A perturbation series with a proved remainder for a hindered plane rotor

(a) A plane rotor has H = −d²/dθ² + V with V = gP and P = −cos θ − 3 cos 2θ, on 2π-periodic functions and in units of its rotational constant. E₀ is its lowest energy among states odd in θ. Enclose E₀ for every g ≥ 0.
(b) As in (a), with P = −cos θ − 2 cos 2θ.

Bounds are rounded outwards (lower ones down, upper ones up). Percentage gaps come from the rounded numbers as printed.

(a) Writing ψ = f(θ) sin θ turns H into −∇² + V on f, where ∇²f = f″ + 2f′ cot θ, with weight sin²θ, and V gains the constant 1. Put c = cos θ ∈ [−1, 1].

For W = w(c) sin θ, E₀ lies between the extremes of the local energy of exp(−∫W), U = V + div W − W², where div W = 3cw − (1 − c²)dw/dc. Expand W = gW₁ + g²W₂, and make U constant order by order. At order k, div Wₖ must be a source's mean minus that source, where ⟨cⁿ⁺²⟩/⟨cⁿ⟩ = (n + 1)/(n + 4) and odd moments vanish.

Order 1. The source is P = −6c² − c + 3, with mean −3/2 + 3 = 3/2. So div W₁ = 6c² + c − 3/2 and W₁ = (3c/2 + 1/3) sin θ.

Order 2. The source is −W₁² = 9c⁴/4 + c³ − 77c²/36 − c − 1/9, with mean 9/32 − 77/144 − 1/9 = −35/96. So div W₂ = −9c⁴/4 − c³ + 77c²/36 + c − 73/288 and W₂ = (−3c³/8 − c²/5 + 73c/288 + 1/5) sin θ.

What remains is U = 1 + 3g/2 − 35g²/96 + g³A − g⁴W₂², with A = −2W₁W₂ = −9c⁶/8 − 17c⁵/20 + 841c⁴/480 + 3497c³/2160 − 79c²/160 − 1661c/2160 − 2/15. Now
  4320A + 83519/48 = (c − 5/12)²[(c + 1)[(c + 4/5)²(4914 − 4860c) + (351c/4 + 49951/25)] + 109747/192] + (1 − c)(63341/384 − 128c) + 191069/27648 ≥ 0
  243 − 4320A = (c + 1/2)²[4860(c² − 11c/90 − 3/4)² + (c + 1)(1933/5 − 1893c/5) + 253/20] + (143/4)(1 − c) ≥ 0
and as |cⁿ sin θ| ≤ √(nⁿ/(n + 1)ⁿ⁺¹), |W₂| ≤ (1/1440)(405√3/4 + 64√3 + 365/2 + 288) ≤ √(3/10). So
  1 + 3g/2 − 35g²/96 − 83519g³/207360 − 3g⁴/10 ≤ E₀ ≤ 1 + 3g/2 − 35g²/96 + 9g³/160

At three couplings, the last bounds on E₀ and their gap as a share of the second-order term are
g | lower | upper | numerical (uncertified) | size of that term | gap
1/16 | 1.092222 | 1.092340 | 1.092294 | 0.00142 | 8.3%
1/4 | 1.3447 | 1.3531 | 1.3501 | 0.0228 | 37%
1 | 1.43 | 2.20 | 1.96 | 0.365 | 211%

(b) Order 1. The source is P = −4c² − c + 2, with mean −1 + 2 = 1. So div W₁ = 4c² + c − 1 and W₁ = (c + 1/3) sin θ.

Order 2. The source is −W₁² = c⁴ + 2c³/3 − 8c²/9 − 2c/3 − 1/9, with mean 1/8 − 2/9 − 1/9 = −5/24. So div W₂ = −c⁴ − 2c³/3 + 8c²/9 + 2c/3 − 7/72 and W₂ = (−c³/6 − 2c²/15 + 7c/72 + 2/15) sin θ.

What remains is U = 1 + g − 5g²/24 + g³A − g⁴W₂², with A = −2W₁W₂ = −c⁶/3 − 17c⁵/45 + 79c⁴/180 + 383c³/540 − c²/60 − 179c/540 − 4/45. Now
  540A + 375/4 = (c − 3/8)²[(c + 1)[(1 − c)[180(c + 113/120)² + 493/40] + 3127/32] + 6436799/154368] + (3736489/617472)(c − 4407/7732)² ≥ 0
  475/27 − 540A = (c + 2/3)²[180(c² − c/10 − 3/4)² + (1 − c)(4c/5 + 542/15) + 137/60] + (95/27)(1 − c) ≥ 0
and as |cⁿ sin θ| ≤ √(nⁿ/(n + 1)ⁿ⁺¹), |W₂| ≤ (1/360)(45√3/4 + 32√3/3 + 35/2 + 48) ≤ √(1/12). So
  1 + g − 5g²/24 − 25g³/144 − g⁴/12 ≤ E₀ ≤ 1 + g − 5g²/24 + 95g³/2916

At three couplings, the last bounds on E₀ and their gap as a share of the second-order term are
g | lower | upper | numerical (uncertified) | size of that term | gap
1/16 | 1.061642 | 1.061695 | 1.061670 | 0.000814 | 6.5%
1/4 | 1.2339 | 1.2375 | 1.2359 | 0.0130 | 28%
1 | 1.534 | 1.825 | 1.710 | 0.208 | 140%